Cutting a C₁₂H₁₀ non-Kekulé diradical with two pentagons into fragments: lower bounds in the Hubbard model

The molecule is C₁₂H₁₀, with the SMILES [CH2]C1=CC(=C2C=CC=C2)C=C1[CH2]. Its 12 carbons, numbered in that order, have one π orbital each, and the 13 bonds are 1–2–…–9, 10–11–12, 2–11, 4–10 and 5–9. The Hamiltonian is H = −t Σ hᵢⱼ + U Σ nᵢ↑nᵢ↓, where hᵢⱼ = Σσ (c†ᵢσ cⱼσ + h.c.) hops along a bond. Here t = 1 and U = 6, so energies are in units of t.

We bound E₀, the lowest energy of this finite lattice model with 12 π electrons, using interacting pieces of at most six atoms.

Bounds are rounded outwards (lower ones down, upper ones up, after a tiny safety margin that can shift even round values). Gaps and percentages come from the printed numbers.

From above, the best determinant found, with Sᶻ = 1, gives −3.625 and a Lanczos vector of spin 1 over 853,776 determinants gives E₀ ≤ −4.989, with a hopping energy of −9.15. For a lower bound, put xᵢ = nᵢ − 1 and qᵢ = xᵢ²/2. Since Σxᵢ = 0, the on-site terms equal 6Σqᵢ, and any multiple μΣxᵢ can be subtracted. If H is cut into pieces, E₀ is at least the sum of their lowest eigenvalues, each taken over all electron numbers N and spins S (Anderson's bound).

Start with the bonds. Each term is shared equally among those of the 13 pieces that contain it. Here μ = 0. Like pieces share a row.

piece | how many | N, S | energy ≥
−h₁₂ + 6q₁ + 2q₂ | 2 | 2, 0 | −0.828428
−h₂₃ + 2q₂ + 3q₃ | 6 | 2, 0 | −1.108496
−h₂,₁₁ + 2(q₂ + q₁₁) | 2 | 2, 0 | −1.236068
−h₆₇ + 3(q₆ + q₇) | 3 | 2, 0 | −1.000001

So E₀ ≥ −2×0.828428 − 6×1.108496 − 2×1.236068 − 3×1.000001 = −13.779971. The pieces' ground states disagree: ⟨q₂⟩ is 0.073 in {1, 2} but 0.138 in {2, 11} (the symmetry-averaged trial state has 0.072). Moving a little of a term to the piece where it contributes the higher energy raises the sum.

The next table tunes the shares, then adds a free-electron piece that spans the whole graph (its minimum is −Σ|one-electron levels|), and then lets overlapping pieces trade terms Sᵢ·Sⱼ, xᵢxⱼ and longer hops that cancel in the sum. Each entry has its own tuned μ. A piece that lies inside a larger one is dropped. A linking piece is a bond that those rings miss, with its neighbours if that makes at most six.

pieces | how many | atoms in each | equal | tuned | free piece | trades | gap/hopping energy | seconds
bonds | 13 | 2 | −13.780 | −13.623 | −11.353 | −11.353 | 70% | 1.7
stars (an atom and its neighbours) | 10 | 3–4 | −7.877 | −6.429 | −6.429 | −6.374 | 15% | 2.7
connected triples | 18 | 3 | −8.794 | −7.686 | −7.686 | −7.604 | 29% | 4.3
pentagons with linking pieces | 5 | 4–6 | −6.682 | −5.618 | −5.618 | −5.413 | 4.6% | 12
connected sets of four | 27 | 4 | −8.529 | −6.258 | −6.258 | −5.700 | 7.8% | 20
bonds with all their neighbours | 11 | 4–6 | −7.464 | −5.974 | −5.974 | −5.404 | 4.5% | 24

For the bonds with all their neighbours, the three steps remove 60%, 0% and 23% of the equal shares' gap.

Here is a whole certificate on the pentagons with linking pieces, with the shares from the column “tuned” rounded. Here μ = −0.05. Copies are images under the symmetries of H. A piece's slack is its mean in the symmetry-averaged trial state less its bound.

piece | copies | N, S | energy ≥ | slack
−h₁₂ − 0.6h₂₃ − 0.4h₂,₁₁ + 6q₁ + 5.55q₂ + 0.45q₃ − 0.05q₁₁ + 0.05x₁ | 2 | 4, 1 | −0.916 | 0.073
−0.4(h₂₃ + h₁₀,₁₁) − 0.2h₂,₁₁ − 0.5(h₃₄ + h₄,₁₀) + 0.5(q₂ + q₁₁) + 4.7(q₃ + q₁₀) + 0.7q₄ + 0.05(x₂ + x₃ + x₁₀ + x₁₁) | 1 | 5, 1/2 | −0.879 | 0.204
−0.5(h₃₄ + h₄,₁₀) − h₄₅ − 0.3(h₅₆ + h₅₉) + 0.85(q₃ + q₁₀) + 5.3q₄ + 5.75q₅ + 0.05x₄ + 0.15x₅ | 1 | tie, 5 to 7 electrons | −1.081 | 0.237
−0.7(h₅₆ + h₅₉) − (h₆₇ + h₇₈ + h₈₉) + 0.25q₅ + 6(q₆ + q₇ + q₈ + q₉) − 0.1x₅ + 0.05(x₆ + x₇ + x₈ + x₉) | 1 | 5, 1/2 | −1.836 | 0.050

So E₀ ≥ −2×0.916 − 0.879 − 1.081 − 1.836 = −5.628. The slacks of all copies add up to 0.637, which is this certificate's gap up to rounding, and 37% of that lies in the piece on {3, 4, 5, 6, 9, 10}. The best entry in the table of all the cuts gives −5.404 ≤ E₀ ≤ −4.989.